Beyond T2 with three-electron density matrices: cis-difluorodiazene (FNNF) with N1–F1 at 2.7 Å, (8e, 7o)

The model geometry is planar C2v, with these bond lengths in Å: N1–F1, N2–F2 1.36; N1–N2 1.21. Angle: F1–N1–N2 115°. Dihedral: F1–N1–N2–F2 0°. From there N1–F1 is set to 2.7 Å, the pieces moving rigidly. H is the Coulomb Hamiltonian of 8 electrons in the 7 natural orbitals of a ¹A′ CASSCF/cc-pVDZ solution, with 12 inner orbitals (10 a′, 2 a″) kept full. This finite model is defined by its integrals in double precision, and its lower bounds say nothing about the continuum.

Orbitals (Cs labels; main atomic weights):
1 (a′): mixed; N2 2s 43%, N2 2p 36%
2 (a′): σ(N2–F2); F2 2p 45%, N2 2p 43%
3 (a″): π(N1–N2); N2 2p 50%, N1 2p 48%
4 (a′): σ(N1–F1); F1 2p 51%, N1 2p 36%
5 (a′): σ*(N1–F1); F1 2p 49%, N1 2p 37%
6 (a″): π*(N1–N2); N1 2p 51%, N2 2p 47%
7 (a′): σ*(N2–F2); N2 2p 50%, F2 2p 27%

The determinant Φ with occupations |2222000⟩ lies at −307.3449 hartree. E is H's lowest singlet eigenvalue, in millihartree (mEh) from there, and −E will be called the correlation energy. How much of the gap that the two-electron conditions leave do the four three-electron conditions close, and which of them matter?

Energy bounds are rounded outwards (lower ones down, upper ones up). The gaps and percentages that follow come from the printed numbers, except the last sentence's shares, which are rounded to add up to 100%.

⟨H⟩ is linear in the one- and two-electron density matrices (the moments), so its minimum under conditions that every state obeys is a lower bound, here certified in interval arithmetic. The minimizing moments are called the optimum. With annihilators a, occupations n = a†a and their total N, ⟨B†B⟩ ≥ 0 for any linear combination B of monomials aa (D), a†a† (Q) or a†a (G). For aaa (T1) or a†aa (T2), the three-electron terms cancel in ⟨B†B + BB†⟩ ≥ 0. The moments are spin-invariant, and obey the sum rules ⟨X(N − 8)⟩ = ⟨XS_z⟩ = 0 for X = 1 or a†a.

Full CI (260 ¹A′ functions) gives a state Ψ with the leading weights |2222000⟩ 0.545, |2220200⟩ 0.367, |2202020⟩ 0.021, |2200220⟩ 0.014, |2121101⟩ 0.011, |2022002⟩ 0.0060. With such a weight, Φ may lie well above the Hartree–Fock determinant, which would make relative gaps look smaller. Ψ proves E ≤ −337.3243 and is numerically exact, so a lower bound's gap to that is its own slack. With two-electron moments alone:
conditions | E ≥ | gap | gap over −E | seconds
DQG | −357.4 | 20.0757 | 6.0% | 0.3
DQG+T1 | −346.07 | 8.7457 | 2.6% | 0.4
DQG+T1+T2 | −338.784 | 1.4597 | 0.43% | 2.7

T1 and T2 each ask only that a sum of two squares be positive. With three-electron moments as further unknowns, each square can be held positive alone: ⟨B†B⟩ ≥ 0 for B of type aaa (D3) and a†a†a† (Q3), which add up to T1, and a†aa (E3) and a†a†a (F3), which add up to T2. The sum rules, now also with X = a†a†aa, tie the 56 electron triples to the 28 pairs. The unknowns grow from 365 to 3,903, and the new conditions are matrices of these sizes, by spatial symmetry.
operators | a′ | a″
D3, Q3, spin 1/2 | 60 | 52
D3, Q3, spin 3/2 | 15 | 20
E3, F3, spin 1/2 | 185 | 158
E3, F3, spin 3/2 | 75 | 72

Each line below adds some of them to DQG+T1+T2. An eigenvalue is the least value of a condition's mean square over B with coefficients of norm 1, and the last column has those below −10⁻⁵ of the conditions left out, at the optimum found. That optimum is uncertified. Its three-electron moments do not enter ⟨H⟩ and need not be unique, so one violated inequality can sometimes be mended at no cost, even where the whole condition cannot.
added | E ≥ | gap over −E | share of the DQG+T1+T2 gap closed | seconds | eigenvalues
D3 and Q3 | −338.783 | 0.43% | 0.1% | 50 | E3 −0.0090, F3 −0.0093
E3 | −338.101 | 0.23% | 47% | 49 | Q3 −0.0017, F3 −0.0026
F3 | −337.572 | 0.073% | 83% | 53 | D3 −0.00060, Q3 −0.00009, E3 −0.0013
E3 and F3 | −337.4215 | 0.029% | 93% | 59 | Q3 −0.00008
all four | −337.4059 | 0.024% | 94% | 71 | –

With D3 and Q3, the optimum violates F3, for example on orbitals 1 [mixed], 2 [σ(N2–F2)], 4 [σ(N1–F1)] and 6 [π*(N1–N2)]. Take B₁ = a†₄↑a†₆↑a₄↓ and B₂ = a†₁↑a†₂↑a₆↓.
rounded mean of | Ψ | optimum
B₁†B₁ = (1−n₄↑)n₄↓(1−n₆↑) = n₄↓ − n₄↑n₄↓ − n₄↓n₆↑ + n₄↑n₄↓n₆↑ | 0.0082 | 0.0085
B₂†B₂ = (1−n₁↑)(1−n₂↑)n₆↓ | 0.0001 | 0.0000
B₁†B₂ = a†₄↓a₆↑a₄↑a†₁↑a†₂↑a₆↓ = a†₁↑a†₂↑a†₄↓a₆↓a₆↑a₄↑ | 0.0000 | 0.0029
In the last column B₂ has a mean square of about zero, which by Cauchy–Schwarz leaves no room for such a cross term. For B = B₁ − 2B₂, ⟨B†B⟩ = 0.0085 + 4×0.0000 − 4×0.0029 = −0.0031, against 0.0086 in Ψ. T2 lets this pass, because the optimum's ⟨BB†⟩ is about 3.7, which makes up for it. Imposing this 2×2 block alone gains next to nothing.

With E3, the optimum violates F3, for example on orbitals 1 [mixed] and 2 [σ(N2–F2)]. For B = a†₁↑a†₂↑a₂↓, B†B = (1−n₁↑)(1−n₂↑)n₂↓ = n₂↓ − n₁↑n₂↓ − n₂↑n₂↓ + n₁↑n₂↑n₂↓ has the mean 0.00024 in Ψ, but −0.00014 in that optimum. T2 lets this pass, because the optimum's ⟨BB†⟩ is about 0.012, which makes up for it. Imposing this inequality alone gains next to nothing.

The optima can be compared with Ψ. In this selection, n with no arrow counts both spins, and S is an orbital's spin.
rounded mean of | Ψ | all four | DQG+T1+T2 | DQG
n₁ | 1.983 | 1.983 | 1.982 | 1.971
n₂ | 1.950 | 1.950 | 1.949 | 1.942
n₃ | 1.905 | 1.905 | 1.902 | 1.891
n₄ | 1.197 | 1.197 | 1.197 | 1.204
n₅ | 0.815 | 0.815 | 0.816 | 0.817
n₆ | 0.099 | 0.099 | 0.102 | 0.116
n₇ | 0.051 | 0.051 | 0.053 | 0.059
a†₅↑a†₅↓a₄↓a₄↑ | −0.473 | −0.473 | −0.471 | −0.477
a†₆↑a†₆↓a₃↓a₃↑ | −0.184 | −0.184 | −0.186 | −0.185
a†₇↑a†₇↓a₂↓a₂↑ | −0.102 | −0.102 | −0.102 | −0.118
S₃·S₆ | −0.011 | −0.011 | −0.010 | −0.016
S₂·S₅ | −0.008 | −0.008 | −0.009 | −0.005

So −337.4059 ≤ E ≤ −337.3243. The three-electron conditions divide the gap by about 1.4597/0.0816 = 18, for 26 times the run time. What is left is the sum of the certificate's squares in Ψ. In the one found, before rounding, F3 holds 54%, E3 holds 40% and Q3 holds 6%.